Densest packings on the square lattice of alternating rows that avoid given separations

The infinite square lattice of alternating rows consists of the integer points (x, y), of type A for even y and B for odd y, with metric R² = x² + y². Each site has an occupation n = 0 or 1. Pairs fall into symmetry classes, and no two particles may form a pair of an excluded class.

class | R² | example | pairs per site
1 | 1 | (0,0) to (0,1), A–B | 1
1′ | 1 | (0,0) to (1,0), A–A | 1/2
1″ | 1 | (0,1) to (1,1), B–B | 1/2
2 | 2 | (0,0) to (1,1), A–B | 2
3 | 4 | (0,0) to (0,2), A–A, ends share 1 class-1 neighbour | 1/2
3′ | 4 | (0,0) to (2,0), A–A, ends share no class-1 neighbours | 1/2
3″ | 4 | (0,−1) to (0,1), B–B, ends share 1 class-1 neighbour | 1/2
3‴ | 4 | (0,1) to (2,1), B–B, ends share no class-1 neighbours | 1/2

Bound the greatest density θ of this hard-core gas, over all configurations, when the excluded classes are {1, 1′, 1″, 2, 3}, {1, 1′, 1″, 2, 3, 3′}, {1, 1′, 1″, 2, 3, 3′, 3″} or {1, 1′, 1″, 2, 3, 3′, 3″, 3‴}.

An inequality that holds in every state of a small cluster can be averaged over all the cluster's symmetry images. That makes it a linear constraint on θ = ⟨n⟩ in any configuration, periodic or not. Below, a, b, c, … are the values on a cluster's sites, in order, and brackets give the classes of their pairs. In terms of the densities on each type of site, θ = (θ_A + θ_B)/2.

Excluding {1, 1′, 1″, 2, 3}.
On the pair a (0,0), b (1,0) [types AA; excluded], ⟨(1−a)(1−b)⟩ = 1 − 2θ_A ≥ 0. Hence θ ≤ 3/4.
On (0,1), (1,1) [types BB; excluded], ⟨(1−a)(1−b)⟩ = 1 − 2θ_B ≥ 0. With the constraints so far, θ ≤ 1/2.
On the square a (0,0), b (1,0), c (0,1), d (1,1) [types AABB; all pairs excluded], only one particle fits, so 1 − 2θ_A − 2θ_B ≥ 0. With the constraints so far, θ ≤ 1/4.
With particles only where 2x + y ≡ 1 mod 4 (4-site cell), θ = 1/4 is attained.

Excluding {1, 1′, 1″, 2, 3, 3′}. The bound θ ≤ 1/4 still holds.
With the same packing, θ = 1/4 is attained.

Excluding {1, 1′, 1″, 2, 3, 3′, 3″}. The bound θ ≤ 1/4 still holds.
With the same packing, θ = 1/4 is attained.

Excluding {1, 1′, 1″, 2, 3, 3′, 3″, 3‴}.
On the centred square a (0,−1), b (−1,0), c (0,0), d (1,0), e (0,1) [types BAAAB; all pairs excluded], only one particle fits, so 1 − 3θ_A − 2θ_B ≥ 0. That gains nothing yet.
On the centred square a (0,0), b (−1,1), c (0,1), d (1,1), e (0,2) [types ABBBA; all pairs excluded], only one particle fits, so 1 − 2θ_A − 3θ_B ≥ 0. With the constraints so far, θ ≤ 1/5.
With particles only where 2x − y ≡ 0 mod 5 (10-site cell), θ = 1/5 is attained.

excluded classes | sites in the largest cluster that the bound uses | upper bound | packing's density | gap relative to that density
{1, 1′, 1″, 2, 3} | 4 | 1/4 | 1/4 | 0
{1, 1′, 1″, 2, 3, 3′} | 4 | 1/4 | 1/4 | 0
{1, 1′, 1″, 2, 3, 3′, 3″} | 4 | 1/4 | 1/4 | 0
{1, 1′, 1″, 2, 3, 3′, 3″, 3‴} | 5 | 1/5 | 1/5 | 0